Three quarks of masses 3, 3 and 8 with linear forces alone

In the 3D continuum (ħ = 1), with no exchange symmetry imposed, H = p₁²/6 + p₂²/6 + p₃²/16 + Σ rᵢⱼ. Bound the lowest energy E at zero total momentum.

Final and intermediate bounds are rounded outwards (lower ones down, upper ones up), with their coefficients rounded in the safe direction. Gaps come from the printed numbers.

1. Sharing the kinetic energy. Each of these momenta is conjugate to its pair's separation, and is squared using p₁ + p₂ + p₃ = 0:
k₁₂ = p₁/2 − p₂/2, k₁₂² = p₁²/2 + p₂²/2 − p₃²/4
k₁₃ = 0.6p₁ − 0.4p₃, k₁₃² = 0.6p₁² − 0.24p₂² + 0.4p₃²
k₂₃ = 0.6p₂ − 0.4p₃, k₂₃² = −0.24p₁² + 0.6p₂² + 0.4p₃²
The kinetic energy is at least 19k₁₂²/84 + 25k₁₃²/168 + 25k₂₃²/168, term by term:
p₁²: (1/2)(19/84) + 0.6·(25/168) − 0.24·(25/168) = 1/6
p₂²: (1/2)(19/84) − 0.24·(25/168) + 0.6·(25/168) = 1/6
p₃²: −(1/4)(19/84) + 0.4·(25/168) + 0.4·(25/168) = 1/16

2. The pairs. H is at least the sum of three pair Hamiltonians, each its ak² plus its potential. If φu > 0 and Q = r(h − ε)(φu)/φ ≥ 0, then h ≥ ε, by Barta's inequality. The polynomial u is the series solution of Q = 0, cut off and rounded down.
As 19/84 ≥ 1/4.43, pair 12 is at least h/4.43, with h = −∇² + 4.43r.
ε = 6.13, φ = exp(−3.1r): Q = −ru″ − (2 − 6.2r)u′ + (6.2 − 15.74r + 4.43r²)u.
Then u = 1 + 3.1r + 3.78r² + 2.16r³ gives Q ≥ 0.02r + 0.024r² + 7.803r³ − 17.26r⁴ + 9.568r⁵ ≥ 0, as 17.26² ≤ 4·7.803·9.568.
As 25/168 ≥ 1/6.72, pairs 13 and 23 are each at least h/6.72, with h = −∇² + 6.72r.
ε = 8.10, φ = exp(−3.6r): Q = −ru″ − (2 − 7.2r)u′ + (7.2 − 21.06r + 6.72r²)u.
Then u = 1 + 3.6r + 5.13r² + 3.47r³ gives Q ≥ 0.072r² + 16.09r³ − 38.61r⁴ + 23.31r⁵ ≥ 0, as 38.61² ≤ 4·16.09·23.31.
So E ≥ 6.13/4.43 + 8.10/6.72 + 8.10/6.72 ≥ 3.794.

3. A Gaussian. Take ψ = exp(−(r₁₂² + 2r₁₃² + 2r₂₃²)/2), and read its coefficients as conductances, with Laplacian
L = [3, −1, −2; −1, 3, −2; −2, −2, 4].
With node 3 grounded, its inverse is [3, 1; 1, 3]/8.
The resistances Rᵢⱼ are 4 (12), 3 (13) and 3 (23), over 8. Each component of rᵢⱼ has the variance Rᵢⱼ/2, so ⟨r⟩ = 2√(R/π) and ⟨1/r⟩ = 2/√(πR), while ⟨pᵢ²⟩ = 3Lᵢᵢ/2. The kinetic energy is (3/4)(3/3 + 3/3 + 4/8) = 15/8, and Σ⟨r⟩ = 2(√4 + √3 + √3)/√(8π) ≤ 2.1799.

4. The upper bound. Stretching that state by t gives ⟨H⟩ ≤ 15/(8t²) + 2.1799t. At t = 1.2, E ≤ 3.918.

Result: 3.794 ≤ E ≤ 3.918. The gap is 9.5% of the trial state's kinetic energy, (15/8)/1.2² ≈ 1.30. Exact pair levels, which guided each ε, would give 3.902, and a basis of Gaussians gives 3.907 (both uncertified).

Second case. With no exchange symmetry imposed, H = p₁²/6 + p₂²/6 + p₃²/16 + Σ (rᵢⱼ − 1/(10rᵢⱼ)).

1. Sharing the kinetic energy. As in the last case.

2. The pairs.
As 19/84 ≥ 1/4.43, pair 12 is at least h/4.43, with h = −∇² − 0.443/r + 4.43r.
ε = 5.50, φ = exp(−3.2r): Q = −ru″ − (2 − 6.4r)u′ + (5.957 − 15.74r + 4.43r²)u.
Then u = 1 + 2.97r + 3.49r² + 1.92r³ gives Q ≥ 0.017 + 0.02029r + 0.1041r² + 6.525r³ − 14.77r⁴ + 8.505r⁵ ≥ 0, as 14.77² ≤ 4·6.525·8.505.
As 25/168 ≥ 1/6.72, pairs 13 and 23 are each at least h/6.72, with h = −∇² − 0.672/r + 6.72r.
ε = 6.99, φ = exp(−3.7r): Q = −ru″ − (2 − 7.4r)u′ + (6.728 − 20.68r + 6.72r²)u.
Then u = 1 + 3.36r + 4.46r² + 2.77r³ gives Q ≥ 0.008 + 0.03008r + 0.01008r² + 10.47r³ − 27.32r⁴ + 18.61r⁵ ≥ 0, as 27.32² ≤ 4·10.47·18.61.
So E ≥ 5.50/4.43 + 6.99/6.72 + 6.99/6.72 ≥ 3.321.

3. A Gaussian. Take ψ = exp(−(r₁₂² + 2r₁₃² + 2r₂₃²)/2), and read its coefficients as conductances, with Laplacian
L = [3, −1, −2; −1, 3, −2; −2, −2, 4].
With node 3 grounded, its inverse is [3, 1; 1, 3]/8.
The resistances Rᵢⱼ are 4 (12), 3 (13) and 3 (23), over 8. The kinetic energy is (3/4)(3/3 + 3/3 + 4/8) = 15/8, Σ⟨1/r⟩ = 2√(8/π)·(1/√4 + 1/√3 + 1/√3) ≥ 5.2810, and Σ⟨r⟩ = 2(√4 + √3 + √3)/√(8π) ≤ 2.1799.

4. The upper bound. Stretching that state by t gives ⟨H⟩ ≤ 15/(8t²) + 2.1799t − 0.5281/t. At t = 1.13, E ≤ 3.465.

Result: 3.321 ≤ E ≤ 3.465. The gap is 9.8% of the trial state's kinetic energy, (15/8)/1.13² ≈ 1.47. Exact pair levels would give 3.432, and a basis of Gaussians gives 3.443 (both uncertified).